Seven spin-polarized electrons on Haldane's sphere at 2l = 31 with gate-screened repulsion in the n = 2 level

N = 7 spin-polarized electrons share the 32 orbitals of one Landau level on a sphere, a finite shell with l = 31/2. That is one flux quantum above the value 2l = 5 N − 5 of Laughlin's ν = 1/5 state. With n_m the number of pairs of angular momentum 2l − m (m odd), and Haldane's pseudopotentials V_m as coefficients,
H = 0.3168 n₁ + 0.2782 n₃ + 0.2215 n₅ + 0.1606 n₇ + 0.1307 n₉ + 0.112 n₁₁ + 0.0991 n₁₃ + 0.0898 n₁₅ + 0.0828 n₁₇ + 0.0775 n₁₉ + 0.0734 n₂₁ + 0.0704 n₂₃ + 0.0681 n₂₅ + 0.0665 n₂₇ + 0.0655 n₂₉ + 0.0651 n₃₁.
These are the rounded values for 1/r − 1/√(r² + 100) (in units of e²/εℓ) in the n = 2 Landau level, with r the chord in magnetic lengths ℓ and radius √(27/2). There is no neutralizing background. Bound the ground-state energy E.

Bounds are rounded outwards (lower ones down, upper ones up), and the certificate's constant down. Gaps come from the printed numbers.

The 16 numbers n_m ≥ 0 sum to 21. Spread evenly over the pair states they give 3.423, the mean energy of all 3,365,856 states. The occupations 10000000000001111100000000000001 of the L_z orbitals give E ≤ 2.911. An unrestricted determinant (0.1 s) gives E ≤ 2.850. The best vector in 59,779 occupation states (6 s) gives E ≤ 2.787. Gaps to the best upper bound are given as shares of the 0.636 gained below that mean.

Minimizing ⟨H⟩ over mean n_m, under conditions that every state obeys, bounds E from below. The rank-k density multipole has the square G_k = 7 + 2 Σ R_k(m) n_m ≥ 0, where the 6j symbol in R_k(m) = 32(−1)^m{31/2 31/2 31−m; 31/2 31/2 k} makes it a polynomial in x = (31 − m)(32 − m)/511.5 − 1: R₁ = x, R₂ = (1023 x² + 2 x − 341)/680.
With G₁ alone, the minimum 2.380 has n₉ ≈ 1.53 and n₁₁ ≈ 19.47, where R₁ ≈ −0.011, −0.179 and G₁ = 0. Dually, with rounded multipliers, every V_m ≥ 0.1318 + 0.1112 R₁, and Σ R_k n_m ≥ −3.5, so E ≥ 21·0.1318 − 3.5·0.1112 ≥ 2.378.
With G₁ and G₂ alone, the minimum 2.640 has n₇ ≈ 6.35, n₉ ≈ 10.16 and n₃₁ = 413/92, where R₂ ≈ −0.456, −0.501, 1.000 and G₁ = G₂ = 0. Dually, again with rounded multipliers, every V_m ≥ 0.1596 + 0.1492 R₁ + 0.0546 R₂, so E ≥ 21·0.1596 − 3.5·0.2038 ≥ 2.638.
With G₁, …, G₃ alone, the minimum 2.649 has n₁ ≈ 0.944, n₉ ≈ 15.90, n₂₇ ≈ 0.269 and n₂₉ ≈ 3.89, where R₃ ≈ 0.155, 0.011, −0.776, −0.930 and G₁ = G₂ = G₃ = 0.
With G₁, …, G₅ alone, the minimum 2.650 has n₁ ≈ 0.926, n₇ ≈ 0.204, n₉ ≈ 15.67, n₂₇ ≈ 0.877 and n₂₉ ≈ 3.32, where R₅ ≈ −0.365, 0.297, −0.003, −0.483, −0.829 and G₁ = G₂ = G₃ = G₅ = 0.
Each row gives the bound, and the multipole that its minimum violates most, both from unrounded n_m.
conditions | E ≥ | gap | worst multipole | time
G_k, k ≤ 1 | 2.380 | 64% | G₂ = −12 | <1 ms
G_k, k ≤ 2 | 2.640 | 23% | G₂₁ = −8.8 | 1 ms
G_k, k ≤ 3 | 2.649 | 22% | G₂₀ = −3.9 | 2 ms
G_k, k ≤ 4 | 2.649 | 22% | G₂₀ = −3.9 | 2 ms
G_k, k ≤ 5 | 2.650 | 22% | G₂₀ = −3.0 | 3 ms
G_k, k ≤ 6 | 2.650 | 22% | G₂₀ = −3.0 | 3 ms
G_k, k ≤ 8 | 2.650 | 22% | G₂₀ = −3.0 | 4 ms
G_k, k ≤ 10 | 2.650 | 22% | G₂₀ = −3.0 | 4 ms
G_k, k ≤ 12 | 2.650 | 22% | G₂₀ = −3.0 | 5 ms
G_k, k ≤ 16 | 2.650 | 22% | G₂₀ = −3.0 | 7 ms
G_k, k ≤ 20 | 2.650 | 22% | G₂₁ = −2.2 | 10 ms
G_k, k ≤ 28 | 2.653 | 21% | all ≥ 0 | 30 ms
Onsager's choice, subtracting the potential's own multipole expansion, gives 1.677 (gap 175%).

A rounded certificate for the full linear program subtracts
0.0745 G₁ + 0.0294 G₂ + 0.0039 G₃ + 0.0007 G₅ + 0.001 G₂₀ + 0.0026 G₂₁ + 0.0016 G₂₂
from H, leaving the constant −0.79590 and pair energies ≥ 0.16418. So E ≥ 21·0.16418 − 0.79590 ≥ 2.651. The best trial state's excess of 0.136 over that sits, by unrounded values, in G₂ (27%), n₅ (22%), G₁ (11%), G₃ (10%), G₂₁ (8%) and n₃ (6%), with the other 16% in smaller terms. The unrounded certificate, which isn't printed, proves the stronger 2.653.

For cubic O, O†O + OO† has no three-body part, so it constrains the n_m too. Its positivity for O = a†a†a† (T1: 42 blocks up to 5×5, 0.1 s) leaves the bound as it is. Adding O = a†a†a (T2: 46 blocks up to 16×16, 0.3 s) gives 2.698 (gap 14%). In all, 2.698 ≤ E ≤ 2.787, with the lower bound from the run with T2, whose own certificate isn't printed.

The mean n_m for m ≤ 19 at each optimum, and the structure factor from all the unrounded n_m (uncertified):
m | x | spread evenly | linear program | + T1, T2 | best trial
1 | 0.82 | 2.58 | 0.87 | 0.89 | 0.95
3 | 0.59 | 2.41 | 0 | 0.00 | 0.26
5 | 0.37 | 2.24 | 0 | 0.00 | 1.35
7 | 0.17 | 2.07 | 1.25 | 6.02 | 4.35
9 | −0.01 | 1.91 | 13.66 | 4.75 | 4.06
11 | −0.18 | 1.74 | 1.02 | 3.04 | 2.64
13 | −0.33 | 1.57 | 0.03 | 1.53 | 1.73
15 | −0.47 | 1.40 | 0 | 0.59 | 1.01
17 | −0.59 | 1.23 | 0 | 0.00 | 0.50
19 | −0.70 | 1.06 | 0 | 0.00 | 0.32
G_k/7 for k = 1, …, 12, linear program: 0, 0, 0, 3.61, 0, 0.40, 0.05, 2.69, 0.52, 0.59, 0.12, 2.15.
+ T1, T2: 0.00, 0.06, 0.32, 2.69, 0.62, 0.48, 0.57, 1.13, 1.25, 1.00, 0.77, 0.76.
Best trial: 0.03, 0.18, 0.51, 2.12, 0.77, 0.67, 0.72, 0.96, 1.10, 0.94, 0.90, 0.91.

Adding ⟨H⟩ ≤ 2.787 and extremizing each quantity proves that every ground state has ⟨n₁⟩ ≤ 2.98, ⟨n₃⟩ ≤ 2.80, 5.01 ≤ ⟨G₄⟩ ≤ 20.93 and G₁ ≤ 1.19. As L(L + 1) = 255.75 G₁, its angular momentum is L ≤ 33/2, out of a possible 175/2.